Eight spin-½ electrons on Haldane's sphere at 2l = 7 with V₀ and V₁ repulsion, total spin 0

N = 8 spin-½ electrons share the 8 orbitals of one Landau level on a sphere, a finite shell with l = 7/2. That is the value 2l = N − 1 of the ferromagnetic ν = 1 state. With n_m the number of pairs of angular momentum 2l − m (spin triplets for odd m, singlets otherwise), and Haldane's pseudopotentials V_m as coefficients,
H = n₀ + 0.1 n₁.
Bound the lowest energy E with total spin S = 0.

After allowing for any numerical error, bounds are rounded outwards (lower ones down, upper ones up), and the certificate's constant down. Gaps come from the printed numbers.

The 8 numbers n_m ≥ 0 sum to 28, of which S(S + 1)/2 + 3N(N − 2)/8 = 18 are triplets. Spread evenly over the pair states they give 5.002, the mean energy of all 1,764 states with S = S_z = 0. The best S = 0 vector in 390 occupation states (0.1 s) gives E ≤ 2.341. Gaps to the upper bound are given as shares of the 2.661 gained below that mean.

Minimizing ⟨H⟩ over mean n_m, under conditions that every state obeys, bounds E from below. The rank-k density multipole has the square G_k = 8 + 2 Σ R_k(m) n_m ≥ 0, where the 6j symbol in R_k(m) = 8(−1)^m{7/2 7/2 7−m; 7/2 7/2 k} makes it a polynomial in x = (7 − m)(8 − m)/31.5 − 1: R₁ = x, R₂ = (63 x² + 2 x − 21)/40. The spin density gives G′_k = 24 + 2 (Σ_triplet − 3 Σ_singlet) R_k n_m ≥ 0.
With G₁ alone, the minimum 0.436 has n₁ = 48/11, n₂ = 10 and n₃ = 150/11, where R₁ ≈ 0.333, −0.048, −0.365 and G₁ = 0.
With G₁ and G₂ alone, the minimum 0.929 has n₁ = 716/77, n₂ = 10, n₃ = 36/11 and n₇ = 38/7, where R₂ ≈ −0.333, −0.524, −0.333, 1.000 and G₁ = G₂ = 0.
With G₁, …, G₃ alone, the minimum 1.212 has n₁ = 400/33, n₂ = 4.5, n₃ ≈ 0.760, n₄ = 5.5 and n₅ = 215/42, where R₃ ≈ −0.515, −0.013, 0.437, 0.403, −0.048 and G₁ = G₂ = G₃ = 0.
With G₁, …, G₄ alone, the minimum 1.296 has n₀ ≈ 0.0466, n₁ ≈ 12.49, n₂ ≈ 2.29, n₃ = 112/33, n₄ ≈ 7.66 and n₇ = 19/9, where R₄ ≈ 0.071, −0.333, 0.446, 0.111, −0.437, 1.000 and G₁ = G₂ = G₃ = G₄ = 0.
Each row gives the bound, and the multipole that its minimum violates most (relative to its constant term), both from unrounded n_m.
conditions | E ≥ | gap | worst multipole | time
G_k, k ≤ 1 | 0.436 | 72% | G₂ = −14 | <1 ms
G_k, k ≤ 2 | 0.929 | 53% | G₃ = −9.8 | <1 ms
G_k, k ≤ 3 | 1.212 | 42% | G₄ = −4.1 | <1 ms
G_k, k ≤ 4 | 1.296 | 39% | G′₃ = −8.5 | 1 ms
G_k, k ≤ 5 | 1.301 | 39% | all ≥ 0 | 2 ms
all G_k, G′_k | 1.301 | 39% | all ≥ 0 | 3 ms

A rounded certificate for the full linear program subtracts
0.284 G₁ + 0.256 G₂ + 0.137 G₃ + 0.044 G₄ + 0.006 G₅ − 0.002 (triplets − 18)
from H, leaving the constant −5.85200 and pair energies ≥ 0.25474. So E ≥ 28·0.25474 − 5.85200 ≥ 1.280. The best trial state's excess of 1.061 over that sits, by unrounded values, in G₁ (34%), G₃ (28%), G₂ (19%) and G₄ (14%), with the other 5% in smaller terms. The unrounded certificate, which isn't printed, proves the stronger 1.301.

For cubic O, O†O + OO† has no three-body part, so it constrains the n_m too. Its positivity for O = a†a†a† (T1: 16 blocks up to 3×3, 40 ms) gives 1.853 (gap 18%). Adding O = a†a†a (T2: 21 blocks up to 8×8, 90 ms) gives 1.933 (gap 15%). In all, 1.933 ≤ E ≤ 2.341, with the lower bound from the run with T2, whose own certificate isn't printed.

The mean n_m at each optimum, and the structure factor from all the unrounded n_m (uncertified):
m | x | spread evenly | linear program | + T1, T2 | best trial
0 | 0.78 | 4.17 | 0.05 | 0.86 | 1.31
1 | 0.33 | 8.36 | 12.55 | 10.77 | 10.27
2 | −0.05 | 3.06 | 1.92 | 3.14 | 3.68
3 | −0.37 | 5.79 | 4.45 | 5.31 | 5.21
4 | −0.62 | 1.94 | 6.36 | 3.64 | 3.33
5 | −0.81 | 3.21 | 0 | 1.69 | 2.18
6 | −0.94 | 0.83 | 1.67 | 2.37 | 1.68
7 | −1.00 | 0.64 | 1.00 | 0.22 | 0.34
G_k/8 for k = 1, …, 7, linear program: 0, 0, 0, 0, 0, 1.54, 1.33.
+ T1, T2: 0.03, 0.12, 0.15, 0.35, 0.49, 0.77, 1.31.
Best trial: 0.16, 0.10, 0.27, 0.42, 0.61, 0.81, 1.08.

The same conditions, spin by spin:
S | E ≥ | E ≤
0 | 1.933 | 2.341
1 | 1.870 | 2.126
2 | 1.743 | 1.883
3 | 1.553 | 1.609
4 | 1.299 | 1.301
So the ground state has S = 4.